Heat-bath dynamics of the paths of a 3-state Markov chain

A doubly infinite sequence of the letters a, b, c is a stationary Markov chain, whose transition matrix is [[4,0,1], [2,1,2], [1,1,3]]/5. At rate 1 each site is redrawn given all the others. Bound the generator's gap Δ in equilibrium.

All bounds are rounded outwards (lower ones down, upper ones up). The percentage width comes from the printed bounds, as does the percentage after “at least”, which is rounded down.

Minus the generator is H = Σhᵢ, with projectors hᵢ = 1 − (conditional average over site i). In each context, with a dot for that site, the odds of a:b:c are
16:0:1 in a·a
4:0:3 in a·c
4:1:1 in b·a
0:1:2 in b·b
1:1:3 in b·c
4:2:3 in c·a
0:1:3 in c·b
1:2:9 in c·c
Elsewhere its value is forced.
The moves connect all fillings of 2 or more sites, so only constants are invariant.

Path coupling gives Δ ≥ κ if a one-site difference between two copies always heals faster, by κ, than it spreads. The same update rule extends to forbidden configurations, so the copies may pass through those. The difference heals at rate 1, and spreads at the total variation by which it shifts a neighbour's law. When the site beyond is a, b, c, that is:
difference | left | right | worst total
a/b | 16/17, 2/3, 4/9 | 14/51, 1/3, 13/35 | 781/595
a/c | 44/119, 7/15, 5/12 | 76/153, 1/4, 41/84 | 737/765
b/c | 4/7, 1/5, 1/12 | 2/9, 1/12, 3/20 | 50/63
So κ = 1 − 781/595 = −186/595, which fails.

On 2 free sites (in parentheses) between fixed ones, the slowest blocks of H are
a(aa,ac,ca,cb,cc)a: [[126,−63,−63,0,0], [−1008,1467,0,0,−459], [−1008,0,1603,−238,−357], [0,0,−476,833,−357], [0,−612,−476,−238,1326]]/1071, characteristic polynomial x(x − 1)(x − 2)(2601x² − 5202x + 1793), eigenvalues 0, (51 − 2√202)/51, 1, (51 + 2√202)/51, 2
a(aa,ac,ca,cb,cc)c: [[696,−612,−84,0,0], [−816,1428,0,0,−612], [−1344,0,2653,−238,−1071], [0,0,−119,1190,−1071], [0,−816,−119,−238,1173]]/1428, characteristic polynomial x(x − 1)(x − 2)(2499x² − 4998x + 1810), eigenvalues 0, 0.475, 1, 1.53, 2

A short certificate, checked exactly, is M = 0.4{h₁,h₂} + 0.6{h₂,h₃} + {h₁,h₃} + ΣᵢΣ_P aᵢ(P) Pᵢ ≥ 0, where h = ΣP, with one projector P for each context:
context | a₁, a₂, a₃ | 1 − Σa
a·a | 0.2, 0.57, 0.15 | 0.08
a·c | 0.22, 0.5, 0.2 | 0.08
b·a | 0.2, 0.6, 0.12 | 0.08
b·b | 1, −0.4, 0.32 | 0.08
b·c | 0.2, 0.4, 0.32 | 0.08
c·a | 0.15, 0.44, 0.33 | 0.08
c·b | 0.5, 0.3, 0.12 | 0.08
c·c | 0.2, 0.35, 0.37 | 0.08
The anticommutators have total weight 1 at each distance up to 2, as in H², and farther terms commute and have products ≥ 0. So the translates of M add up to at most H² − 0.08H, and Δ ≥ 0.08.

The transfer matrix on a, b, c is [[4,0,1], [2,1,2], [1,1,3]]/5. From (x − 1)(25x² − 15x + 1) = 0 its top eigenvalue is 1, with left vector (6, 1, 4) and right (1, 1, 1). So P(aa) = 24/55, P(ac) = 6/55, P(ba) = 2/55, P(bb) = 1/55, P(bc) = 2/55, P(ca) = 4/55, P(cb) = 4/55, P(cc) = 12/55.

Upper bounds. A test function Σₓe^(ikx)uₓ gives Δ ≤ f/S, its Dirichlet form over its variance, per site. Below, [w] is 1 where the string w occurs and 0 elsewhere. For u = [a] at k = 0, f sums probability × rate × |change|² over one direction of each move that contributes: a(c→a)a 6/275 × 16/17 × 1; a(c→a)c 18/275 × 4/7 × 1; b(b→a)a 2/275 × 2/3 × 1; b(b→a)c 2/275 × 1/5 × 1; b(c→a)a 2/275 × 2/3 × 1; b(c→a)c 6/275 × 1/5 × 1; c(b→a)a 8/275 × 4/9 × 1; c(b→a)c 8/275 × 1/12 × 1; c(c→a)a 12/275 × 4/9 × 1; c(c→a)c 36/275 × 1/12 × 1. S is the Fourier sum of the covariances at all distances, and both come from unrounded values. The best few distinct bounds from each length of string, with k the best multiple of π/2 or π/3 for each u:
u | mean | covariance at distance 0, 1, … | k | S | f | Δ ≤
[a] | 6/11 | 30/121, 84/605, 222/3025 | 0 | 1110/1331 | 0.119 | 0.143
[c] | 4/11 | 28/121, 52/605, 128/3025 | 0 | 772/1331 | 0.1479 | 0.255
[a] − [b] | 5/11 | 52/121, 128/605, 332/3025 | 0 | 1748/1331 | 0.235 | 0.179
[a] − [c] | 2/11 | 106/121, 266/605, 692/3025 | 0 | 3614/1331 | 0.462 | 0.171
[aa] | 24/55 | 744/3025, 96/605, 0.0889 | 0 | 0.938 | 0.162 | 0.173
[cc] | 12/55 | 516/3025, 252/3025, 468/15125 | 0 | 0.4627 | 2089/9625 | 0.470
[aaa] | 96/275 | 0.227, 0.157, 0.102 | 0 | 0.985 | 0.209 | 0.213
[ccc] | 36/275 | 0.114, 0.0614, 0.0300 | 0 | 0.342 | 0.226 | 0.661
Optimizing u on 2, 3, 4, 5, 6 sites (5, 13, 34, 89, 233 parameters, 0.4 s) gives Δ ≤ 0.1419, 0.13934, 0.13915, 0.13913, 0.13913 at k = 0.

Lower bounds. Let εₘ be the least nonzero level of m consecutive terms with the worst fixed boundary. Terms more than 1 apart commute, so their products are ≥ 0, and ‖h‖ ≤ 1. Squaring the block and adding its translates, as Knabe did, then gives Δ ≥ (mεₘ − 1)/(m − 1). Gosset and Mozgunov's weights j(m + 1 − j) on the terms give (28/27)(ε₆ − 3/28) at m = 6. More flexibly, a semidefinite program makes Σᵢⱼhᵢhⱼ/(m − |i − j|) − γΣhᵢ/m + Y⊗1 − 1⊗Y ≥ 0 on the block, where Y acts on the excited states of m − 1 terms, within each class of strings that they connect. Over all translates Y cancels and only distant products are missing, so H² ≥ γH and Δ ≥ γ.
m | largest matrix | εₘ ≥ | that boundary | Knabe | Gosset–Mozgunov | unknowns in Y | γ | seconds
2 | 8 | 0.4426 | a…a | none | none | 16 | 0.0928 | 0.05
3 | 21 | 0.3128 | a…a | none | 4/225 | 155 | 0.1338 | 0.1
4 | 55 | 0.2520 | a…a | 1/375 | 0.0619 | 1180 | 0.13819 | 1
5 | 144 | 0.2185 | a…a | 0.0231 | 0.0827 | 8394 | 0.13890 | 100
6 | 377 | 0.1980 | a…a | 0.0376 | 0.0942 | – | not run | 0.6

What mattered at m = 4. Each version of that inequality is limited by a worst block state (uncertified), whose products at distance 0, 1, … add up to about the best γ, in units of its energy. With Y = 0 it has 15, 37, 35, 13% of its energy on successive terms, whereas Y forces equal shares.
version | % of its energy in the leading contexts | products by distance | γ
Y = 0 | a·a: 37, c·a: 32, a·c: 24, b·a: 3, the rest: 4 | 1.0000, −1.0045, 0.0127, 0.0003 | 0.00854
no products beyond distance 1 | c·a: 31, a·a: 25, a·c: 25, c·c: 9, the rest: 10 | 1.000, −0.888 | 0.111
full | c·a: 29, a·c: 26, a·a: 23, c·c: 10, the rest: 12 | 1.000, −0.875, 0.013, 0.001 | 0.13819

So 0.13890 ≤ Δ ≤ 0.13913, a width of 0.17% of the upper bound. The level ε₆ exceeds Δ by at least 42%.